Stability against breakup of an exciton on a neutral donor with hole mass 2 and electron mass 1

Four point charges move in continuous three-dimensional space, with H = Σ pᵢ²/2mᵢ + Σᵢ<ⱼ qᵢqⱼ/rᵢⱼ and ħ = 1. Particles 1 to 4 have charges +1, +1, −1, −1 and masses ∞, 2, 1, 1. E is the bottom of the spectrum, with identical particles symmetric in space. Labels such as 13 name groups of particles. Is there a bound state, and by how much?

All bounds are rounded outwards (lower ones down, upper ones up), with T and the required −V rounded up. Percentages come from the printed numbers and, except the first trial function's, are rounded down.

By the HVZ theorem the continuum starts at the lowest breakup into two fragments. A trial energy proves binding only against lower bounds on those. A fragment with no attraction counts as 0, and a pair with attraction −g/r and ν = 1/mᵢ + 1/mⱼ has −g²/(2ν). Triples are bounded below by a verified local energy (Barta) or by their pairs. Upper bounds come from Gaussians or from their own breakups. Rounded outwards:
13, 14: g = 1, ν = 1, energy −0.5
23, 24: g = 1, ν = 1.5, energy [−0.33334, −0.33333]
123, 124: [−0.50178, −0.50000], not shown to be below its pair 13
134: [−0.53050, −0.52774], at least 5.5% below its pair 13
234: [−0.35044, −0.34837], at least 4.5% below its pair 23

The breakups, up to symmetry, are:
fragments | their charges | energy
13 + 24 | 0, 0 | [−0.83334, −0.83333]
134 + 2 | −1, +1 | [−0.53050, −0.52774]
123 + 4 | +1, −1 | [−0.50178, −0.50000]
234 + 1 | −1, +1 | [−0.35044, −0.34837]
12 + 34 | +2, −2 | 0
The lowest is 13 + 24.

A first trial function is exp(−Σ aᵢⱼrᵢⱼ²), with a₁₃ = a₁₄ = 0.13, a₂₃ = a₂₄ = 0.051 and the rest zero. Its kinetic energy is (3/2)Σaν ≈ (3/2)(2 × 0.13 × 1 + 2 × 0.051 × 1.5) ≈ 0.620. Each ⟨1/r⟩ is √(8/(πΩ)), where Ω is the pair's resistance in a network of conductances aᵢⱼ: Ω₁₂ = 13.65, Ω₁₃ = Ω₁₄ = 6.609, Ω₂₃ = Ω₂₄ = 12.57, Ω₃₄ = 11.05. The potential energy is 0.4319 − 2 × 0.6207 − 2 × 0.4501 + 0.4801 ≈ −1.230. The total, about −0.610, is 27% short of −0.83334.

Sums of such Gaussians, symmetrized and with every aᵢⱼ locally optimized as a random search adds terms, under a growing cap on their widths, give in ball arithmetic the upper bounds U. Margins are relative, and rounded down.
Gaussians | U | margin below −0.83334 | seconds
1 | −0.720 | −13.7% | 0.01
3 | −0.826 | −0.881% | 0.04
8 | −0.869 | 4.27% | 0.2
20 | −0.88136 | 5.76% | 0.6
60 | −0.88383 | 6.05% | 2.1
200 | −0.88404 | 6.08% | 11

U first passes −0.83334 with eight Gaussians. The system is bound, by at least 0.0507. A separate comparison with the clamped-nuclei curve of H₂ gives E ≥ −1.0194, so the binding energy is at most 0.187.

In the last trial state (⟨1/r⟩ is rounded so as to raise the energy, and ⟨r⟩ is uncertified):
pairs | qᵢqⱼ | ⟨1/r⟩ | ⟨r⟩ | ⟨r⟩ of the pair alone
12 | +1 | 0.42797 | 2.86 | –
13, 14 | −1 | 0.75687 | 2.12 | 1.50
23, 24 | −1 | 0.54632 | 2.70 | 2.25
34 | +1 | 0.41037 | 3.18 | –
Its potential energy is thus V ≤ −1.7680, and its kinetic energy is found to be T ≤ 0.26510/m₂ + 0.37575/m₃ + 0.37575/m₄. For other masses the same state, best dilated, gives E ≤ −V²/(4T). That proves binding if it's below each breakup whose fragments don't have opposite charges, since a 1/r tail binds any that do. For example:
change | T | E ≤ | those breakups ≥ | verdict
m₂ × 0.5 | 1.0166 | −0.7686 | −0.7500 (13 + 24) | bound
m₂ × 0.9 | 0.89878 | −0.8694 | −0.8215 (13 + 24) | bound
m₂ × 1.1 | 0.87200 | −0.8961 | −0.8438 (13 + 24) | bound
m₂ × 2 | 0.81778 | −0.9555 | −0.9000 (13 + 24) | bound
m₃ × 0.5 | 1.2598 | −0.6203 | −0.7000 (14 + 23) | undecided
m₃ × 0.9 | 0.92580 | −0.8440 | −0.8104 (14 + 23) | bound
m₃ × 1.1 | 0.84990 | −0.9194 | −0.8834 (13 + 24) | bound
m₃ × 2 | 0.69618 | −1.1224 | −1.3334 (13 + 24) | undecided
m₃ and m₄ × 0.5 | 1.6356 | −0.4777 | −0.4500 (13 + 24) | bound
m₃ and m₄ × 0.9 | 0.96755 | −0.8076 | −0.7604 (13 + 24) | bound
m₃ and m₄ × 1.1 | 0.81574 | −0.9579 | −0.9049 (13 + 24) | bound
m₃ and m₄ × 2 | 0.50830 | −1.5373 | −1.5000 (13 + 24) | bound
At the original masses it's enough that −V ≥ 1.7167 > √(4 × 0.88405 × 0.83334). The repulsions add up to at most 0.8384 and can only raise thresholds, so they could all be 6.1% stronger.

Suppose that only one level of the trial state's symmetry lay below ρ = −0.83334, which isn't proved. With the state's variance of 0.0142 and ρ − U ≥ 0.0507, Temple's inequality would give E ≥ −0.8840402 − 0.0142/0.0507 ≥ −1.165, no better than −1.0194. A further calculation, which weights the residual by the inverse kinetic energy (Lehmann and Goerisch), would give −0.884343. Without the hypothesis, this shows only that some level lies between that value and ρ.